Closed-form bounds for a C₁₄H₁₄ hydrocarbon with one hexagon in the Hubbard model

The molecule is C₁₄H₁₄, with the SMILES C=CC(=C)C(=C)c1ccc(C=C)cc1. Its 14 carbons, numbered in that order, have one π orbital each, and the 14 bonds are 1–2–3–4, 5–6, 7–8–9–10–11–12, 13–14, 3–5, 5–7, 7–14 and 10–13. The Hamiltonian is H = −t Σ hᵢⱼ + U Σ nᵢ↑nᵢ↓, where hᵢⱼ = Σσ (c†ᵢσ cⱼσ + h.c.) hops along a bond. Here t = 1 and U = 2.4, so energies are in units of t.

We bracket E₀, the lowest energy of this finite lattice model with 14 π electrons, from the bond graph and its spectrum. Working figures are rounded, while bounds come from interval arithmetic.

Bounds are rounded outwards (lower ones down, upper ones up), and working figures to the nearest. Gaps and percentages come from the printed bounds.

The graph is bipartite, with the seven atoms 1, 3, 6, 7, 9, 11 and 13 on one sublattice and seven on the other, so by Lieb's theorem the ground state has spin 0. Its adjacency matrix A has no zero eigenvalues, and the eigenvalues are ±x, where y = x² solves y⁷ − 14y⁶ + 73y⁵ − 180y⁴ + 224y³ − 140y² + 40y − 4 = 0. So x = 2.2970, 1.9672, 1.4933, 1 (twice), 0.6400 and 0.4631. Dropping the repulsion gives E₀ ≥ −2Σx ≥ −17.722.

At half filling the repulsion equals 1.2Σ(nᵢ − 1)². Give each atom all of its repulsion and half of each hop. Its d neighbours act as one orbital with hopping √d/2, so that star's lowest energy is 0.6 − √(0.36 + d). With four of degree 1, six of degree 2 and four of degree 3, E₀ ≥ −4×0.5662 − 6×0.9363 − 4×1.2331 = −12.8150.

Langer and Mattis's bound splits H − 8.4 by spin, into two copies of Tσ + 0.6Σsᵢ(nᵢσ − ½), where Tσ is one spin's hopping and sᵢ = 2nᵢ,−σ − 1 = ±1 is conserved. With s the diagonal matrix of those signs, each is at least −½tr√(A² + 0.36 − 0.6(As + sA)). Changing sign on one sublattice reverses only the last term, so by concavity it can be dropped:
E₀ ≥ 8.4 − tr√(A² + 0.36) ≈ 8.4 − 2(2.3741 + 2.0567 + 1.6093 + 2×1.1662 + 0.8773 + 0.7579) = −11.6154, and the certified bound is E₀ ≥ −11.616.

Counting closed walks avoids the eigenvalues. From tr A² = 28, Jensen's inequality gives E₀ ≥ 8.4 − 14√(2 + 0.36) ≥ −13.108. The graph has 14 bonds, 18 two-bond paths, 22 three-bond paths, four three-armed stars and one 6-cycle, so tr A⁴ = 2×14 + 4×18 = 100 and tr A⁶ = 2×14 + 12×18 + 6×22 + 12×4 + 12×1 = 436. The Gauss rule with these moments of y = x² has nodes at the roots of 77y² − 413y + 276, 0.7824 and 4.5812, with weights 9.5128 and 4.4872. It can only overestimate √(y + 0.36), whose fourth derivative is negative, so E₀ ≥ −11.743, which recovers 91% of the 1.492 that Jensen lost.

For upper bounds, let the two spins fill the negative levels of −A with opposite staggered potentials ±Δ. At Δ = 0.6, with ω = √(x² + Δ²), each eigenvalue ±x contributes −x²/ω to the hopping energy and Δ/ω to the total staggered moment.

x | eigenvalues | ω | x²/ω | Δ/ω
2.2970 | 2 | 2.3741 | 2.2224 | 0.2527
1.9672 | 2 | 2.0567 | 1.8816 | 0.2917
1.4933 | 2 | 1.6093 | 1.3857 | 0.3728
1.0000 | 4 | 1.1662 | 0.8575 | 0.5145
0.6400 | 2 | 0.8773 | 0.4669 | 0.6839
0.4631 | 2 | 0.7579 | 0.2830 | 0.7917

The hopping energy is −15.9092, and the moment per atom is m = 0.48883. Each atom's double occupancy is (1 − mᵢ²)/4, and uneven moments only lower the total, so this spin-density wave's repulsion is at most 8.4(1 − m²) ≈ 6.3928, and E₀ ≤ −9.516. A self-consistent unrestricted determinant reaches −9.610, with |n↑ − n↓| = 0.71 (4), 0.68 (6), 0.64 (1), 0.60 (12), 0.47 (2), 0.46 (11), 0.40 (3, 5), 0.36 (8, 9, 13, 14) and 0.30 (7, 10) on the atoms in brackets.

The free determinant Φ can also be mixed with Σ(nᵢ↑ − ½)(nᵢ↓ − ½)Φ. Φ's bond orders pᵢⱼ = (sign A)ᵢⱼ are 0.906 (1–2), 0.413 (2–3), 0.825 (3–4), 0.377 (3–5), 0.836 (5–6), 0.383 (5–7), 0.607 (7–8), 0.693 (8–9), 0.601 (9–10), 0.413 (10–11) and 0.906 (11–12) up to symmetry. Before rounding, they have Σp⁴ = 3.483 over all pairs and Σp³ = 4.432 over bonds. By Wick's theorem the new state has norm² v = (14 + 2×3.483)/16 = 1.310, and lies (17.721 + 2×4.432)/(4v) = 5.073 above Φ. This two-state mixture has about −9.321 + 2.5365 − √(2.5365² + 5.76v), and gives E₀ ≤ −10.523.

With the two-state mixture, −11.616 ≤ E₀ ≤ −10.523, a gap of 10% of that state's binding energy from separate atoms. Redoing the closed-form constructions at other U, with Δ retuned (to 0, the free determinant, for U ≤ 1), gives:

U | E₀ ≥ | ≤ spin-density wave | ≤ two-state mixture | gap to the best of these
0.5 | −16.085 | −15.971 | −16.034 | 0.32%
1 | −14.666 | −14.221 | −14.467 | 1.4%
2 | −12.371 | −10.728 | −11.601 | 6.6%
4 | −9.254 | −6.414 | −6.419 | 44%
8 | −5.944 | −3.417 | 3.313 | 74%
16 | −3.328 | −1.739 | 22.326 | 91%